Ground-state bootstrap of coupled anharmonic modes

On the whole of ℝ², with ħ = 1, H = ½(p_x² + p_y²) + V and
  V = −2x² + 0.5x⁴ + 0.5y⁴ + 0.25x²y².
Bound the ground energy E₀ on both sides.

Bounds, including derived ones, are rounded outwards (lower ones down, upper ones up). Widths and growth factors come from the printed numbers, and keep two significant digits.

The ground state is invariant under y → −y and x → −x. The partial derivatives of V are
  V_x = 2x³ + 0.5xy² − 4x
  V_y = 0.5x²y + 2y³
Stationarity, ⟨[H, O]⟩ = 0, gives
  O = xp_x: ⟨p_x²⟩ = 2⟨x⁴⟩ + 0.5⟨x²y²⟩ − 4⟨x²⟩
  O = yp_y: ⟨p_y²⟩ = 0.5⟨x²y²⟩ + 2⟨y⁴⟩
So E₀ = ⟨ε⟩, with ε = 1.5x⁴ + 0.75x²y² + 1.5y⁴ − 4x².

Every state has ⟨O†O⟩ ≥ 0, and the ground state also has ⟨O†[H, O]⟩ ≥ 0, as O cannot lower its energy. For O = ∂_x + W, with a polynomial W, these are ⟨P⟩ ≥ 0 and ⟨N⟩ ≥ 0, where
  P = xV_x + W² − W_x, N = ½V_xx − 2WV_x + 0.5|∇W|², and likewise in the other variables.

From below:
  O = ∂_x + 0.3x: P₁ = 2x⁴ + 0.5x²y² − 3.91x² − 0.3
  O = ∂_y + 1.3y: P₂ = 0.5x²y² + 2y⁴ + 1.69y² − 1.3
  ε − 0.5P₁ − 0.5P₂ = 0.5x⁴ + 0.25x²y² + 0.5y⁴ − 2.045x² − 0.845y² + 0.8
This equals −1.4 + vᵀGv, where the positive pivots of G's Gaussian elimination show that it is a sum of squares:
  v = (y², x², 1), G = [0.5, 0.125, −0.4225; 0.125, 0.5, −1.0225; −0.4225, −1.0225, 2.2], pivots ≈ 0.50, 0.47, 0.050
Hence E₀ ≥ −1.4.

From above:
  O = ∂_x + 1.1x: N₃ = −4.4x⁴ − 1.1x²y² + 11.8x² + 0.25y² − 1.395
  O = ∂_y + 2y: N₄ = −2x²y² − 8y⁴ + 0.25x² + 3y² + 2
  −ε − 0.344N₃ − 0.26N₄ = 0.0136x⁴ + 0.1484x²y² + 0.58y⁴ − 0.1242x² − 0.866y² − 0.04012
This equals −0.4 + vᵀGv:
  v = (y², x², 1), G = [0.58, 0.0742, −0.433; 0.0742, 0.0136, −0.0621; −0.433, −0.0621, 0.35988], pivots ≈ 0.58, 0.0041, 0.026
Hence E₀ ≤ 0.4.

From below:
  O = ∂_x − 1.2x + 0.6x³ + 0.1xy²: P₅ = 0.36x⁶ + 0.12x⁴y² + 0.01x²y⁴ + 0.56x⁴ + 0.26x²y² − 4.36x² − 0.1y² + 1.2
  O = ∂_x − 0.2x + 0.5x³ + 0.1xy²: N₆ = −2x⁶ − 0.9x⁴y² − 0.1x²y⁴ + 5.925x⁴ + 1.17x²y² + 0.005y⁴ + 1.1x² + 0.23y² − 1.98
  O = ∂_y + 0.7y + 0.2x²y + 0.4y³: P₇ = 0.04x⁴y² + 0.16x²y⁴ + 0.16y⁶ + 0.78x²y² + 2.56y⁴ − 0.2x² − 0.71y² − 0.7
  O = ∂_y + y + 0.1x²y + 0.5y³: N₈ = −0.1x⁴y² − 0.9x²y⁴ − 2y⁶ + 0.005x⁴ − 0.83x²y² − 2.875y⁴ + 0.35x² + 4.5y² + 0.5
  ε − 0.899P₅ − 0.162N₆ − 0.651P₇ − 0.073N₈ = 0.00036x⁶ + 0.01918x⁴y² − 0.03125x²y⁴ + 0.04184y⁶ + 0.036345x⁴ − 0.12047x²y² + 0.042505y⁴ − 0.15391x² + 0.18635y² − 0.33884
This equals −0.51 + 0.00036x⁶ + Σ vᵀGv:
  v = (y², x², 1), G = [0.020505, −0.022235, 0.046175; −0.022235, 0.036345, −0.076955; 0.046175, −0.076955, 0.17116], pivots ≈ 0.021, 0.012, 0.0081
  v = (y³, x²y, y), G = [0.04184, −0.015625, 0.011; −0.015625, 0.01918, −0.038; 0.011, −0.038, 0.094], pivots ≈ 0.042, 0.013, 0.0050
Hence E₀ ≥ −0.51.

Give weight 1 to x and y and weight 2 to each momentum. Both conditions, for all O up to a total weight, and stationarity, for products of two such O, form a semidefinite program in the moments. Its least and greatest ⟨H⟩ bound E₀, and its duals are checked exactly. The width between the bounds is relative to the zero-point energy, E₀ − min V ≈ 1.79.

constraints | free moments | lower | upper | width | seconds
⟨V⟩ with position moments only | 5 | −2.0001 | none | — | 0.02
weight 2, without ⟨O†[H, O]⟩ ≥ 0 | 5 | −1.35 | none | — | 0.03
weight 2 (8 operators) | 5 | −1.35 | 0.37 | 0.96 | 0.05
weight 3 (16 operators) | 10 | −0.33 | 0.16 | 0.27 | 0.08
weight 4 (30 operators) | 16 | −0.2165 | −0.07 | 0.082 | 0.1
weight 5 (50 operators) | 25 | −0.21352 | −0.166 | 0.027 | 0.3
weight 6 (80 operators) | 35 | −0.2134140 | −0.21280 | 3.4×10⁻⁴ | 0.9
weight 7 (120 operators) | 49 | −0.21341059 | −0.2134086 | 1.1×10⁻⁶ | 3
weight 8 (175 operators) | 64 | −0.21341049 | −0.21341048 | 5.6×10⁻⁹ | 10

Trial states give E₀ ≤ −0.2111 (Hartree product) and E₀ ≤ −0.21341045 (44 oscillator states a variable). The bootstrap's upper bound passes the first at weight 6.

With constraints left out at weight 6, each bound's distance from the opposite end of the best interval, [−0.21341049, −0.21341048], grows by the factor in brackets:

restriction | lower | upper
momenta appear in no product | −0.41 (×56000) | 0.22 (×710)
no product of two momenta | −0.21360 (×54) | −0.122 (×150)
no O above weight 2 mixes variables | −0.2150 (×450) | −0.146 (×110)
no O of weight 6 acts on x | −0.213511 (×29) | −0.168 (×74)
no O of weight 6 acts on y | −0.2134184 (×2.3) | −0.2114 (×3.3)

The same constraints bound other means. The further columns are uncertified.

mean of | certified at weight 6 | a loose optimum at weight 2, without ⟨O†[H, O]⟩ ≥ 0 | Hartree product state
x² | [1.28956, 1.29036] | 1.938 | 1.29
y² | [0.32480, 0.32483] | 0.38 | 0.32
x²y² | [0.40079, 0.40102] | 0.74 | 0.42
x⁴ | [2.8049, 2.8074] | 3.757 | 2.80
p_x² | [0.6519, 0.6538] | 0.13 | 0.65

The loose optimum has ⟨x⁴⟩/⟨x²⟩² = 1.00, as if |x| took a single value, while the true ratio is in [1.684, 1.689]. O = x − 0.11x³ − 0.01xy² has zero mean, ⟨O[H, O]⟩ ≤ 0.2254 and ⟨O²⟩ ≥ 0.7603, so E₁ − E₀ ≤ 0.297 (diagonalization gives 0.266). The harmonic approximation min V + ½Σω, with min V ≈ −2 and ω ≈ 1, 2.83, gives −0.085, which is provably too high.